Classical Heisenberg spins on the triangular lattice, with J₁, J₂ and J₅

The infinite triangular lattice consists of the integer points (x, y), with metric R² = x² + xy + y². Each site has a classical unit vector S in three dimensions, and H = Σ J Sᵢ·Sⱼ, counting each pair once, with couplings labelled by symmetry class.

class | R² | example | pairs per site
1 | 1 | (0,0) to (1,0) | 3
2 | 3 | (0,0) to (1,1) | 3
5 | 9 | (0,0) to (3,0) | 3

Bound the ground-state energy per site, E₀, for (J₁, J₂, J₅) = (4, 3, 2), (−5, 1, −1), (5, −1, −1) and (5, −2, 1).

Decimal bounds are rounded outwards (lower ones down, upper ones up). Gaps come from the printed bounds.

The Luttinger–Tisza method relaxes |S| = 1 on every site to ⟨|S|²⟩ = 1 on average. The energy is then a quadratic form in Fourier modes, so E₀ ≥ min λ(k), where λ is Λ = ½ Σ J e^(ik·r), summed over the separations r. Here k·r = ux + vy.
Λ = J₁(cos u + cos(u−v) + cos v) + J₂(cos(2u−v) + cos(u+v) + cos(u−2v)) + J₅(cos 3u + cos(3u−3v) + cos 3v)

Symmetric points of the zone give:
k₁ = (0°, 0°): 3J₁ + 3J₂ + 3J₅
k₂ = (180°, 0°): −J₁ − J₂ − J₅
k₃ = (−120°, 120°): (6J₂ + 6J₅ − 3J₁)/2

For (4, 3, 2), in terms of each class's mean C = ⟨Sᵢ·Sⱼ⟩, the energy per site is E = 12C₁ + 9C₂ + 6C₅ ≥ −27. A squared sum of the spins a, b, c, … of a cluster is never negative, and averaging it over the cluster's symmetry images constrains these means. Brackets give the classes of its pairs. Elaborate squares can do better than simple ones, but are listed only where they match the best bound from λ.
On the centred triangle a (0,0), b (3,0), c (1,1), d (0,3) [ac, bc, cd in class 2; ab, ad, bd in 5], ⟨|a + b + c + d|²⟩ = 4 + 6C₂ + 6C₅, so L₁ = 2 + 3C₂ + 3C₅ ≥ 0.
On the centred triangle a (1,−1), b (−1,0), c (0,0), d (0,1) [ac, bc, cd in 1; ab, ad, bd in 2], ⟨|a + b + c + d|²⟩ = 4 + 6C₁ + 6C₂, so L₂ = 2 + 3C₁ + 3C₂ ≥ 0.
On the rhombus a (0,0), b (1,0), c (0,1), d (1,1) [ab, ac, bc, bd, cd in 1; ad in 2], ⟨|a + b + c + d|²⟩ = 4 + 10C₁ + 2C₂, so L₃ = 2 + 5C₁ + C₂ ≥ 0. So E + 9 = 2L₁ + (1/4)L₂ + (9/4)L₃ ≥ 0.
In floating point, λ = 27, −9, 9 at the symmetric points. The least found is −9, at k₂.
Collinear spins at azimuth k·r on the site at r, with k = (180°, 0°), all at polar angle 90° (as whenever none is given), have C = (−1/3, −1/3, −1/3) and E = −9. So E₀ = −9. Relative to the size of the upper bound, the gaps were 200% (bonds) and 0 (squares). The lower bound used only ⟨|S|²⟩ = 1, so it holds for every mode. The uniform mode has eigenvalue 27, so at magnetization M, E ≥ −9 + 36M², and a field h ≥ 72, which adds −hM, saturates the spins.

For (−5, 1, −1), E = −15C₁ + 3C₂ − 3C₅ ≥ −21.
On (0,0), (1,0), (1,1) [ab, bc in 1; ac in 2], ⟨|2b − a − c|²⟩ = 6 − 8C₁ + 2C₂, so L₄ = 3 − 4C₁ + C₂ ≥ 0. So E + 15 = 3L₄ + 3(1 − C₁) + 3(1 − C₅) ≥ 0.
Here λ = −15, 5, 15/2 at the symmetric points. The least found is −15, at k₁.
Collinear spins with k = (0°, 0°) have C = (1, 1, 1) and E = −15. So E₀ = −15. The gaps were 40% (bonds) and 0 (squares).

For (5, −1, −1), E = 15C₁ − 3C₂ − 3C₅ ≥ −21.
On (0,0), (1,0), (0,1) [all pairs in class 1], ⟨|a + b + c|²⟩ = 3 + 6C₁, so L₅ = 1 + 2C₁ ≥ 0. So E + 27/2 = (15/2)L₅ + 3(1 − C₂) + 3(1 − C₅) ≥ 0.
Here λ = 9, −3, −27/2 at the symmetric points. The least found is −27/2, at k₃.
Coplanar spins with k = (120°, −120°) have C = (−1/2, 1, 1) and E = −27/2. So E₀ = −27/2. The gaps were 56% (bonds) and 0 (squares).

For (5, −2, 1), E = 15C₁ − 6C₂ + 3C₅ ≥ −24.
On the sites of L₁, L₆ = ⟨|a + b − 2c + d|²⟩ = 7 − 12C₂ + 6C₅ ≥ 0. So E + 11 = (15/2)L₅ + (1/2)L₆ ≥ 0.
Here λ = 12, −4, −21/2 at the symmetric points. A numerical search suggests the line k = (180° + q, 2q). Along it, with t = cos q, λ = 32t⁶ − 48t⁴ + 8t³ + 28t² − 16t − 8, which is least at t = 0.6437. The least found is −10.5282, at k = (229.9°, 99.9°). A grid of N steps along each reciprocal period misses at most B(2π/N)²/8, where B sums bounds on Λ's second derivatives in those phases. With B = 80, the grids N = 8, 64, 8192 (refined only where needed, in interval arithmetic) have the least λ = −10.4853, −10.5277, −10.52817, and so prove E₀ ≥ −16.7, −10.625, −10.5282.
Coplanar spins with k = (−130.1°, 99.9°) have C = (−0.48628, 0.90981, 0.74163) and E ≤ −10.5281. So −10.5282 ≤ E₀ ≤ −10.5281. The gaps were 128% (bonds), 4.5% (squares) and 0.00095% (Luttinger–Tisza, all from the grid and rounding).